A spin-8 Bose gas with collision energies 0, 1, 3, 8, 3, 2, 0, 0, 4: bounds for all particle numbers

N bosons of spin f = 8 share one spatial mode, so each has 17 states. With n_F the number of pairs of total spin F = 0, 2, 4, 6, 8, 10, 12, 14, 16,
H = n₂ + 3 n₄ + 8 n₆ + 3 n₈ + 2 n₁₀ + 4 n₁₆.
Bound the ground-state energy E_N for every N, and the energy per pair e = lim 2E_N/N².

Bounds are rounded outwards (lower ones down, upper ones up), and the certificate's constant and x_F terms down. Gaps and percentages come from the printed numbers, and pair fractions are rounded to sum to 1.

The energy per pair is linear in the fractions x_F of pairs with each F, and any condensate bounds it from above. In one Zeeman state the x_F are squared Clebsch–Gordan coefficients, and the energies are about 4 for |8⟩, 2.065 for |7⟩, 1.602 for |6⟩, 1.937 for |5⟩, 2.230 for |4⟩, 3.269 for |3⟩, 2.898 for |2⟩, 2.617 for |1⟩ and 2.503 for |0⟩. The lowest has x = (0, 0, 0, 0, 0, 0, 91/261, 70/279, 360/899). Among all superpositions of two Zeeman states, the following have the two lowest interior minima. The state √p |6⟩ + √(1 − p) |2⟩ has at most (1440/899) p² + 2.8984 (1 − p)² + 3.0978 p(1 − p), which is at most 1.600 at p = 0.962. The state √p |6⟩ + √(1 − p) |−3⟩ has at most (1440/899) p² + 3.2690 (1 − p)² + 3.1172 p(1 − p), which is at most 1.601 at p = 39/40. Varying all 17 amplitudes gives e ≤ 1.568, with x ≈ (0.00770, 0.00370, 0.04986, 0.00027, 0.08437, 0.05628, 0.27832, 0.25778, 0.26172).

For k = 1, …, 16, the rank-k multipole's square, N + 2 Σ R_k(F) n_F with the 6j symbol R_k(F) = 17{8 8 F; 8 8 k}, isn't negative. So G_k = Σ R_k(F) x_F ≥ −1/(N − 1), which tends to 0. Minimizing over the x_F under such conditions bounds e from below. Start from e ≥ 0 at x₀ = 1, and each time impose the violated one that gains most. Only the closest runners-up are named, and bounds come from the unrounded minima.
1. G₃ = (−1596 x₀ − 1211 x₂ − 469 x₄ + 301 x₆ + 714 x₈ + 505 x₁₀ − 231 x₁₂ − 735 x₁₄ + 784 x₁₆)/1596 is −1 there. Imposing G₃ ≥ 0 gives e ≥ 0.627, at x₁₀ = 231/736 and x₁₂ = 505/736. In its place, G₁ (which was −1.0) would give no gain, G₅ (which was −1.0) would give no gain and G₇ (which was −1.0) would give no gain.
2. G₂ = (2280 x₀ + 1999 x₂ + 1390 x₄ + 565 x₆ − 300 x₈ − 965 x₁₀ − 1126 x₁₂ − 415 x₁₄ + 1600 x₁₆)/2280 is −0.472 there. Imposing G₂ ≥ 0 gives e ≥ 1.294, at x₀ ≈ 0.071, x₁₂ ≈ 0.605 and x₁₆ ≈ 0.324. In its place, G₆ (which was −0.18) would give 0.872, G₇ (which was −0.11) would give 0.765 and G₁ (which was −0.017) would give 0.644.
3. G₇ = (−511290 x₀ − 27807 x₂ + 214705 x₄ − 106035 x₆ − 79875 x₈ + 162565 x₁₀ − 159159 x₁₂ + 200265 x₁₄ + 16900 x₁₆)/511290 is −0.249 there. Imposing G₇ ≥ 0 gives e ≥ 1.410, at x₁₀ ≈ 0.017, x₁₂ ≈ 0.380, x₁₄ ≈ 0.259 and x₁₆ ≈ 0.344. In its place, G₁₅ (which was −0.071) would give 1.371.
All 16 now hold. As Σ x_F = 1,
x₂ + 3 x₄ + 8 x₆ + 3 x₈ + 2 x₁₀ + 4 x₁₆ ≥ 1.4105 + 3.104 G₃ + 1.482 G₂ + 0.7371 G₇ + 0.9486 x₀ + 0.6854 x₂ + 1.2886 x₄ + 5.7897 x₆ + 0.511 x₈,
so for every N, 1.4105 N(N − 1) − 5.3231 N ≤ 2E_N ≤ 1.568 N(N − 1). This certificate is rounded.

Unrounded, the best condensate has, for k ≤ 8, G₁ ≈ 0.26, G₂ ≈ 0.0058, G₃ ≈ 1.4×10⁻⁵, G₄ ≈ 0.10, G₅ ≈ 0.10, G₆ ≈ 0.063, G₇ ≈ 0.041, G₈ ≈ 0.054. With its energy rounded up to 1.568, the excess of 0.1575 over 1.4105 comes from the certificate's terms (multiplier times value in the unrounded state), led by 1.2886·0.0499 for x₄ (41%), 0.511·0.0844 for x₈ (27%), 0.7371·0.0407 for G₇ (19%), 1.482·0.00578 for G₂ (5%) and 0.9486·0.00770 for x₀ (5%).

Any q of the bosons have at least the q-particle ground energy, so that energy per pair also bounds e. It can be taken for the plain H, or after subtracting the best multiples of the G_k.
q | levels | e ≥, plain | e ≥, with G_k | gap | time
2 | 9 | 0.000 | 1.410 | 20% | 2 ms
3 | 41 | 0.161 | 1.410 | 20% | 0.2 s
4 | 177 | 0.711 | 1.410 | 20% | 0.5 s
Gaps are shares of 361/153 − 1.568, the gain over the mean pair energy. So 1.410 ≤ e ≤ 1.568. With the energy capped at that upper bound, the linear program proves that the optimal condensate has x₀ ≤ 0.042 and a spin per boson, √(72 G₁), of 1.38 to 6.14.

At finite N, the bounds on E_N are:
N | ≥ (same certificate) | ≥ (linear program at this N) | ≤ (diagonalization) | ≤ (condensate)
4 | −2.2 | 0.0 | 4.3 | 9.5
5 | 0.7 | 1.7 | 9.4 | 15.7
6 | 5.1 | 6.2 | 14.6 | 23.6
8 | 18.2 | 19.5 | 34.1 | 44.0